A lower bound on the ⁴P energy of Rh³⁸⁺ from three moments of the distance between electrons

In Rh³⁸⁺, N = 7 electrons move around a fixed nucleus of charge Z = 45. In atomic units their nonrelativistic Hamiltonian is H = Σ h_i + Σ 1/r_ij, with h = −½∇² − Z/r and the second sum over the 21 pairs. We bound E, the lowest energy with total spin S = 3/2, orbital angular momentum L = 1 and even parity, in the continuum and not just in a basis set. H conserves those and the z components of S and L, so we fix them all. States and levels of H always mean those of this sector. Working is shown rounded, but the final bounds have been verified in interval arithmetic from the exact integrals. Bounds on E are rounded outwards, and the windows between them come from the printed numbers. Some other working uses unrounded values, so its last digits may not match, and a number printed as zero may only be small.

Shells and pairs
The levels of h are −Z²/2n², which is −1012.5 for the K shell (1s) and −253.125 for the L shell (2s and 2p). Call everything orthogonal to them external, or X. There h ≥ −Z²/18 = −112.5. The lowest occupation of the shells is K²L⁵, with a one-electron energy of −(13/8)Z² = −3290.625. Its only ⁴P term comes from the configuration 1s² 2s 2p⁴.

The mean of any function of r₁₂ in a pair state is a combination of the direct and exchange radial integrals F^k and G^k of its k-th Legendre component. For Z = 1 these are:
integral | r₁₂ | 1/r₁₂ | 1/r₁₂²
F⁰(1s,1s) | 35/16 | 5/8 | 2/3
F⁰(1s,2s) | 1007/162 | 17/81 | 0.09007
G⁰(1s,2s) | −896/19683 | 16/729 | 512/10935
F⁰(1s,2p) | 2549/486 | 59/243 | 0.08833
G¹(1s,2p) | −896/2187 | 112/2187 | 256/3645
F⁰(2s,2s) | 2167/256 | 77/512 | 4/105
F⁰(2s,2p) | 2001/256 | 83/512 | 17/420
G¹(2s,2p) | −837/256 | 45/512 | 3/56
F⁰(2p,2p) | 1815/256 | 93/512 | 11/210
F²(2p,2p) | −165/256 | 45/512 | 2/21

They scale as 1/Z, Z and Z². Here are the pair states at Z = 45, with the mean number of pairs that the ⁴P term has in each.
pair | number | integrals | ⟨r₁₂⟩ | ⟨1/r₁₂⟩ | ⟨1/r₁₂²⟩
1s² ¹S | 1 | F⁰ | 0.04861 | 28.12 | 1350
1s2s ¹S | 1/2 | F⁰ + G⁰ | 0.1371 | 10.43 | 277.2
1s2s ³S | 3/2 | F⁰ − G⁰ | 0.1391 | 8.457 | 87.57
1s2p ¹P° | 2 | F⁰ + (1/3)G¹ | 0.1135 | 11.69 | 226.3
1s2p ³P° | 6 | F⁰ − (1/3)G¹ | 0.1196 | 10.16 | 131.5
2s² ¹S | 0 | F⁰ | 0.1881 | 6.768 | 77.14
2s2p ¹P° | 1/2 | F⁰ + (1/3)G¹ | 0.1495 | 8.613 | 118.1
2s2p ³P° | 7/2 | F⁰ − (1/3)G¹ | 0.1979 | 5.977 | 45.80
2p² ¹S | 1/3 | F⁰ + (2/5)F² | 0.1518 | 9.756 | 183.2
2p² ³P | 4 | F⁰ − (1/5)F² | 0.1604 | 7.383 | 67.50
2p² ¹D | 5/3 | F⁰ + (1/25)F² | 0.1570 | 8.332 | 113.8
The pairs 2s² ¹S and 2p² ¹S have the same symmetry. The element between them, −G¹(2s,2p)/√3, is 0.04195 for r₁₂ and −2.283 for 1/r₁₂.

The upper bound
Summed over the pairs, the repulsion is 28.12 + (1/2)·10.43 + (3/2)·8.457 + 2·11.69 + 6·10.16 + (1/2)·8.613 + (7/2)·5.977 + (1/3)·9.756 + 4·7.383 + (5/3)·8.332 = 202.3, so the hydrogenic state has the energy −3088.4. With Z − q in place of Z in its orbitals, it has −(13/8)(Z² − q²) + 4.495(Z − q). That is least at q = 1.38, and gives E ≤ −3091.4. Hydrogenic orbitals with the separate charges 44.6 for 1s, 43.3 for 2s and 42 for 2p, made orthogonal in order of n, give E ≤ −3093.6.

A first lower bound
Bazley's inequality says that 1/r₁₂ ≥ Π(Π r₁₂ Π)⁻¹Π for any projector Π on pair states. For each pair we may choose Π according to where the other electrons are, since that commutes with everything that acts on the pair. Take Π to project on the KK, KL or LL pair states, whichever makes the number of K electrons 2. The resulting Hamiltonian conserves the occupation of the shells. With two K electrons, each pair within the K and L shells keeps a repulsion of 1/⟨r₁₂⟩. The exception is 2s² ¹S with 2p² ¹S, whose 2 × 2 matrix has to be inverted. That gives them 5.665 and 7.019, with −1.565 between them. All other pairs keep nothing.

In K²L⁵ the repulsion kept is 20.57 + (1/2)·7.293 + (3/2)·7.187 + 2·8.809 + 6·8.362 + (1/2)·6.690 + (7/2)·5.053 + (1/3)·7.019 + 4·6.234 + (5/3)·6.370 = 161.7, which gives an energy of −3128.9. In K²L⁴X, the K and L electrons must have spin 1 or 2. Of such terms, 1s² 2s² 2p² with 1s² 2p⁴ ³P keeps the least repulsion, 20.57 + 7.293 + 3·7.187 + 8.809 + 3·8.362 + 5.665 + 6.690 + 3·5.053 + 6.234 = 117.1 in 1s² 2s² 2p², likewise 126.3 in 1s² 2p⁴, and −0.9 between them. The lower eigenvalue of that matrix is 117.0. In the same way, each other occupation that occurs in the sector has a floor under its energy.
occupation | one-electron energy ≥ | lowest term | repulsion kept | floor
K²L⁴X | −3150.0 | 1s² 2s² 2p² with 1s² 2p⁴ ³P | 117.0 | −3033.0
K²L³X² | −3009.4 | 1s² 2s² 2p with 1s² 2p³ ²P° | 82.8 | −2926.6
KL⁶ | −2531.2 | – | 0 | −2531.2
KL⁵X | −2390.6 | – | 0 | −2390.6
KL⁴X² | −2250.0 | – | 0 | −2250.0
L⁶X | −1631.2 | – | 0 | −1631.2
L⁵X² | −1490.6 | – | 0 | −1490.6
Of the remaining occupations that symmetry doesn't rule out, K²L²X³ has the lowest floor, −2814.0.
Every floor is higher, so E ≥ −3129.0.

Spending the spare energy
The other occupations have energy to spare, and we can trade it for more repulsion in the lowest one. Write V = 1/r₁₂, W = Π(Π r₁₂ Π)⁻¹Π and Q = 1 − Π. Bazley's inequality loses Δ = ΠVΠ − W. For any operator Y, expanding (1 − r₁₂Y)†V(1 − r₁₂Y) ≥ 0 gives V ≥ Y + Y† − Y†r₁₂Y. With Y = (1 − τ)W + τVΠ, that is V ≥ ΠVΠ − (1 − τ)²Δ + τ(QVΠ + ΠVQ). The last term takes the pair out of Π, and we remove it by completing a square with any κ > 0:
V ≥ ΠVΠ − (1 − τ)²Δ − τ²σ²/κ − κQ, where σ² = ΠV²Π − (ΠVΠ)².
The best τ is Δκ/(Δκ + σ²), which recovers τΔ. In return, a pair that is outside Π now attracts with strength κ. We use this only where the other electrons' shells are those of K²L⁵ less a pair in Π, with its own κ and τ for KK, KL and LL pairs, and keep Bazley's inequality elsewhere.

For example, 1s2p ³P° has Δ = 10.16 − 1/0.1196 = 1.80 and σ² = 131.5 − 10.16² = 28.3. For small κ a class of pairs recovers about κΔ²/σ². Summed over the pairs:
pairs | Δ | σ² | Δ²/σ²
KK | 7.55 | 559 | 0.10
KL | 20.0 | 457 | 0.88
LL | 13.0 | 211 | 0.80

Each other occupation pays for every pair whose removal leaves the same shells as removing a pair from K²L⁵. Its spare energy, the height of its floor above −3128.9, has to cover both that payment and the gain in the bound.
occupation | spare energy | payment
K²L⁴X | 95.9 | 2κ_KL + 4κ_LL
K²L³X² | 202.3 | κ_LL
KL⁶ | 597.7 | 6κ_KK + 15κ_KL
KL⁵X | 738.3 | κ_KK + 5κ_KL
KL⁴X² | 878.9 | κ_KL
L⁶X | 1498 | 6κ_KK
L⁵X² | 1638 | κ_KK

The occupation with the least to spare for each payment is K²L⁴X. A unit of its spare energy buys at first 0.88/2 = 0.44 from KL pairs or 0.80/4 = 0.20 from LL pairs. It pays nothing for KK pairs, so only the other occupations limit κ_KK. We optimize the prices in several forms, to two digits, and note which occupation has the least left over.
form | κ_KK | κ_KL | κ_LL | least left over | gain
all equal | 13 | 13 | 13 | K²L⁴X | 14.2
only KK pairs | 98 | 0 | 0 | KL⁶ | 4.3
only KK and KL pairs | 21 | 30 | 0 | KL⁶ | 13.0
only KK and LL pairs | 97 | 0 | 21 | K²L⁴X | 11.6
all free | 48 | 19 | 9.8 | K²L⁴X | 16.9

The proof
KK pairs: σ²/κ is 559/48 = 11.6, so take τ = 0.39 ≈ 7.55/(7.55 + 11.6). The loss is 0.61²·7.55 + 0.39²·11.6 = 4.58.
KL pairs: σ²/κ is 457/19 = 24.1, so take τ = 0.45 ≈ 20.0/(20.0 + 24.1). The loss is 0.55²·20.0 + 0.45²·24.1 = 10.9.
LL pairs: σ²/κ is 211/9.8 = 21.5, so take τ = 0.38 ≈ 13.0/(13.0 + 21.5). The loss is 0.62²·13.0 + 0.38²·21.5 = 8.09.
So K²L⁵ keeps a repulsion of 202.3 − 23.6 = 178.7, for an energy of −3112.0. After paying, the lowest other floors are −3033.0 − 2·19 − 4·9.8 = −3110.2 for K²L⁴X, −2531.2 − 6·48 − 15·19 = −3104.2 for KL⁶ and −2926.6 − 9.8 = −2936.4 for K²L³X².

Result
−3112.0 ≤ E ≤ −3093.6. The window of 18.4 is 9.1% of the hydrogenic state's repulsion, where Bazley's inequality alone left 35.4.